The spinless Salpeter equation for a particle of mass 1 in a rounded cone

In the continuum in three dimensions (ħ = c = 1), H = √(p² + 1) + V(r), with V = 0.2√(1 + r²). Bound the lowest level E for ℓ = 0, 1 and 3. Gaps are relative to the kinetic energy, without the rest mass.

Bounds are rounded outwards (lower ones down, upper ones up). Gaps and other percentages come from the printed numbers.

Two local substitutes for the root give lower bounds. One is Herbst's inequality, which in the sector ℓ is |p| ≥ C/r with C = 2Γ(ℓ/2 + 1)²/Γ(ℓ/2 + ½)². It's applied after √(p² + 1) ≥ s|p| + √(1 − s²) for any s in [0, 1]. The other uses that the square root is operator monotone: for any φ(r), 1 + p² ≥ M = 1 + φ′ + (2ℓ + 2)φ/r − φ², so H ≥ V + √M if M ≥ 0. From above, the root lies below each tangent (1 + p² + μ²)/(2μ), which gives a Schrödinger operator, and Ritz's method can take it exactly in momentum space. All bounds are proved in interval arithmetic. Brackets show the gap to the best bound on the other side.

For ℓ = 0, where the kinetic energy is about 0.202 (uncertified):
- With C = 2/π and s = 0.44, V + 0.44C/r ≥ 0.5434, with its minimum at r ≈ 1.3, and the mass adds about 0.8980, so E ≥ 1.441 (108%).
- φ = 9.03r/(25 + r²) gives M = 1 + 27.09/(25 + r²) − 99.6009r²/(25 + r²)² and E ≥ 1.643 (7.6%), tightest at r ≈ 0 and 3.0.
- φ = 4.7r/(25 + r²) + r/(5 + r) gives M = 1 + 3/(5 + r) + 14.1/(25 + r²) − r/(5 + r)² − r²/(5 + r)² − 9.4r²/((5 + r)(25 + r²)) − 31.49r²/(25 + r²)² and E ≥ 1.6536 (2.4%), tightest at r ≈ 0.82 and 2.5.
- The best φ solves a Klein–Gordon problem: a validated node count shows 1 + p² ≥ max(1.6564 − V, 0)², so E ≥ 1.6564 (0.96%).
- The nonrelativistic tangent μ = 1 adds 1 to the level of p²/2 + V, at most 0.68653, so E ≤ 1.6866 (15%).
- The tangent μ = 1.2 adds about 1.01667 to the level of p²/2.4 + V, at most 0.65162, so E ≤ 1.6683 (5.9%).
- The radial function e^(−0.73r) has ⟨V⟩ ≈ 0.46891 and ⟨p²⟩ = 0.5329, so Jensen's inequality would put its kinetic term below 1.23811. Its momentum density, ∝ p²/(p² + 0.5329)⁴, gives about 1.21170, so E ≤ 1.6807 (12%).
- Polynomials of 4, 6 and 8 terms times e^(−1.5r) give E ≤ 1.658461, 1.658348 and 1.658347 (1.8 s).
So 1.6564 ≤ E ≤ 1.658347, a gap of 0.96%. The last Ritz step gained under 0.1% of that.

For ℓ = 1, where the kinetic energy is about 0.302 (uncertified):
- With C = π/2 and s = 0.58, V + 0.58C/r ≥ 0.8973, with its minimum at r ≈ 2.2, and the mass adds about 0.8146, so E ≥ 1.711 (62%).
- φ = 9.1r/(25 + r²) gives M = 1 + 45.5/(25 + r²) − 101.01r²/(25 + r²)² and E ≥ 1.877 (6.6%), tightest at r ≈ 0 and 3.1.
- φ = 3r/(25 + r²) + 0.2585r e^(−0.1r) gives M = 1 + 1.2925e^(−0.1r) − 0.02585r e^(−0.1r) − 0.06682225r²e^(−0.2r) + 15/(25 + r²) − 1.551r²e^(−0.1r)/(25 + r²) − 15r²/(25 + r²)² and E ≥ 1.8894 (2.5%), tightest at r ≈ 0.55 and 3.9.
- The best φ gives E ≥ 1.8952 (0.60%).
- The nonrelativistic tangent μ = 1 adds 1 to the level of p²/2 + V, at most 0.94790, so E ≤ 1.9479 (17%).
- The tangent μ = 1.3 adds about 1.03462 to the level of p²/2.6 + V, at most 0.87437, so E ≤ 1.9090 (4.6%).
- The radial function r e^(−0.89r) has ⟨V⟩ ≈ 0.60274 and ⟨p²⟩ = 0.7921, so Jensen's inequality would put its kinetic term below 1.33870. Its momentum density, ∝ p⁴/(p² + 0.7921)⁶, gives about 1.31254, so E ≤ 1.9153 (6.7%).
- Polynomials of 4, 6 and 8 terms times r e^(−2r) give E ≤ 1.898873, 1.897005 and 1.897005 (1.8 s).
So 1.8952 ≤ E ≤ 1.897005, a gap of 0.60%. The last Ritz step gained under 0.1% of that.

For ℓ = 3, where the kinetic energy is about 0.468 (uncertified):
- With C = 9π/8 and s = 0.71, V + 0.71C/r ≥ 1.4442, with its minimum at r ≈ 3.6, and the mass adds about 0.7042, so E ≥ 2.148 (31%).
- φ = 0.3778r e^(−0.1r) gives M = 1 + 3.4002e^(−0.1r) − 0.03778r e^(−0.1r) − 0.14273284r²e^(−0.2r) and E ≥ 2.264 (6.3%), tightest at r ≈ 0.92.
- φ = 0.6r e^(−0.1r) − 0.9132r/√(25 + r²) gives M = 1 + 5.4e^(−0.1r) − 0.06r e^(−0.1r) − 0.36r²e^(−0.2r) − 8.2188/√(25 + r²) + 1.09584r²e^(−0.1r)/√(25 + r²) − 0.83393424r²/(25 + r²) + 0.9132r²/(25 + r²)^(3/2) and E ≥ 2.2916 (0.41%), tightest at r ≈ 2.8 and 4.9.
- The best φ gives E ≥ 2.2921 (0.30%).
- The nonrelativistic tangent μ = 1 adds 1 to the level of p²/2 + V, at most 1.39403, so E ≤ 2.3941 (22%).
- The tangent μ = 1.47 adds about 1.07514 to the level of p²/2.94 + V, at most 1.23179, so E ≤ 2.3070 (3.2%).
- The radial function r³ e^(−1.1r) has ⟨V⟩ ≈ 0.84496 and ⟨p²⟩ = 1.21, so Jensen's inequality would put its kinetic term below 1.48661. Its momentum density, ∝ p⁸/(p² + 1.21)¹⁰, gives about 1.46235, so E ≤ 2.3074 (3.3%).
- Polynomials of 4, 6 and 8 terms times r³ e^(−2r) give E ≤ 2.293906, 2.293525 and 2.293524 (1.9 s).
So 2.2921 ≤ E ≤ 2.293524, a gap of 0.30%. The last Ritz step gained under 0.1% of that.

The step from ℓ = 0 to ℓ = 1 is therefore between 0.2368 and 0.2407.